A two-dimensional donor in a magnetic field, with a flux line: moment bounds

In effective atomic units H = ½(p + A)² − 1/r in the continuum plane, with A_φ = 5r + 0.25/r and no spin. Enclose E, the lowest level that goes as e^(imφ) with m = −3 and vanishes at the origin.

Bounds are rounded outwards (lower ones down, upper ones up). Gaps and percentages come from the printed numbers.

The radial potential is 3.78125/r² − 1/r − 13.75 + 12.5r². Without the charge, the lowest radial function is g = r^(11/4) exp(−2.5r²), at 5. Write E = 5 − b. Then b > 0, and dropping the r² term gives b ≤ 12707/676.

The true radial function ψ is positive, so μⱼ = ∫rʲgψ dr are moments of a positive measure. Testing the equation against rʲg gives (b + 5j)μⱼ₊₁ = μⱼ + ½j(j + 11/2)μⱼ₋₁. From μ₀ = 1,
  μ₁ = 1/b
  μ₂ = (μ₁ + (13/4)μ₀)/(b + 5) = (4 + 13b)/[4b(5 + b)]
  μ₃ = (μ₂ + (15/2)μ₁)/(b + 10) = (154 + 43b)/[4b(5 + b)(10 + b)]
  μ₄ = (μ₃ + (51/4)μ₂)/(b + 15) = (2656 + 7006b + 663b²)/[16b(5 + b)(10 + b)(15 + b)]
  μ₅ = (μ₄ + 19μ₃)/(b + 20) = (178216 + 67730b + 3931b²)/[16b(5 + b)(10 + b)(15 + b)(20 + b)]
  μ₆ = (μ₅ + (105/4)μ₄)/(b + 25) = (6290464 + 15262400b + 2143654b² + 69615b³)/[64b(5 + b)(10 + b)(15 + b)(20 + b)(25 + b)]

So every Hankel determinant of the moments is positive. Each is cleared of positive factors here, and solved within the interval left so far.
  μ₀μ₂ − μ₁²: −20 + 13b² > 0, so b ≥ 1.2403.
  μ₁μ₃ − μ₂²: 2920 + 420b − 1622b² − 169b³ > 0, so b ≤ 1.3734.
  3×3, from μ₀ to μ₄: 472000 − 740000b − 985600b² + 325800b³ + 409320b⁴ + 69258b⁵ + 3211b⁶ > 0, so b ≥ 1.2993.
  3×3, from μ₁ to μ₅: 7540048000 + 4881584000b − 3053623200b² − 2636952400b³ − 822747480b⁴ − 118107348b⁵ − 7676432b⁶ − 181337b⁷ > 0, so b ≤ 1.3042.

To illustrate, take b a little off the final result. At b = 1.29, μ₁ to μ₄ are 0.775194, 0.639935, 0.571646 and 0.535962, and the matrix from μ₀ has pivots 1.00, 0.0390 and −0.020. At b = 1.32, μ₁ to μ₅ are 0.757576, 0.634110, 0.557944, 0.529586 and 0.522070, and the matrix from μ₁ has pivots 0.758, 0.0272 and −0.033. So both are excluded.

Exact root isolation continues this, with abs(b) taken at the last upper bound:
last moment | degree in b | b ≥ | b ≤ | gap/abs(b) | seconds
μ₂ | 2 | 1 | 19 | 14 | <0.001
μ₃ | 3 | 1.24 | 1.38 | 0.11 | <0.001
μ₄ | 6 | 1.299 | 1.374 | 0.058 | 0.002
μ₅ | 7 | 1.2993 | 1.3042 | 0.0038 | 0.003
μ₆ | 12 | 1.3018 | 1.3042 | 0.0018 | 0.009
μ₇ | 14 | 1.30181 | 1.30203 | 1.7e-4 | 0.008
μ₈ | 20 | 1.301931 | 1.302028 | 7.5e-5 | 0.02
μ₉ | 22 | 1.301931 | 1.301942 | 8.4e-6 | 0.02
μ₁₀ | 30 | 1.3019373 | 1.3019420 | 3.6e-6 | 0.04
μ₁₁ | 33 | 1.30193731 | 1.30193792 | 4.7e-7 | 0.05
So 3.69806208 ≤ E ≤ 3.69806269. First-order theory gives b ≈ √5·Γ(13/4)/Γ(15/4) ≈ 1.2888, which understates the binding by 1.0%.